The Neumann gap of a hexomino

· A ·
B C D
E · F

With ∂ψ/∂n = 0 on the boundary of these 6 unit squares, the continuum −∇² has λ₁ = 0. Bound λ₂. Where does the comparison with a graph lose?

Bounds are rounded outwards (lower ones down, upper ones up). Widths come from the printed bounds.

Let m be the mean of ψ on a square. Over adjacent pairs, Σ(m − m′)² ≤ ∫|∇ψ|², and the variance within the squares is at most ∫|∇ψ|²/π². Adding the variances between and within them gives 1/λ₂ ≤ 1/a + 1/π², where a is the gap of the squares' graph Laplacian.

The graph is a tree. Join every pair of squares by its path. By Cauchy–Schwarz, 6/a is at most the largest total length of the paths through one link.

link | smaller side | sizes | each side's summed distances to it | total length
BC | BE | 2, 4 | 1, 4 | 2×4 + 4×1 + 2×4 = 20
CD | DF | 2, 4 | 1, 4 | 2×4 + 4×1 + 2×4 = 20
BE | E | 1, 5 | 0, 8 | 5 + 8 = 13
DF | F | 1, 5 | 0, 8 | 5 + 8 = 13
AC | A | 1, 5 | 0, 6 | 5 + 6 = 11

So a ≥ 3/10 and λ₂ ≥ 0.291. The Laplacian has the diagonal (1, 2, 3, 2, 1, 1). With 0.381 taken off it, the pivots are 0.619, 1.62, 0.386, −0.973, 1.65, 0.0027. Only D's is negative, so a > 0.381 and λ₂ ≥ 0.366. From above, try a bilinear ψ with these corner values:

  ·   1  −1   ·
−16  −5   5  16
−19 −13  13  19
−22 −23  23  22

Summed from A to F, ∫|∇ψ|² = (240 + 640 + 2200 + 640 + 340 + 340)/6 = 2200/3, ∫ψ² = (84 + 6634 + 1036 + 6634 + 13498 + 13498)/36 = 10346/9 and ∫ψ = 0. Without its mean, ψ gives λ₂ ≤ 0.638. On triangles of diameter h, Crouzeix–Raviart elements with Liu's correction, and conforming linear ones, give these lower and upper bounds:

h | edges | lower | upper | width/upper | time
1 | 43 | 0.439 | 0.661 | 34% | 10 ms
1/2 | 158 | 0.493 | 0.578 | 15% | 20 ms
1/4 | 604 | 0.516 | 0.550 | 6.2% | 30 ms
1/8 | 2360 | 0.525 | 0.539 | 2.6% | 0.1 s (also bounding λ₃ to λ₆)

Test each step on an accurate normalized trial state, of energy 0.5322 (uncertified). Its Σ(m − m′)² is 0.370, which is 70% of that energy. Its means carry 96.4% of the norm, and their Rayleigh quotient on the graph is 0.384, against a ≈ 0.382. The largest jumps in m are 0.38 at BC, 0.38 at CD, 0.20 at DF and 0.20 at BE.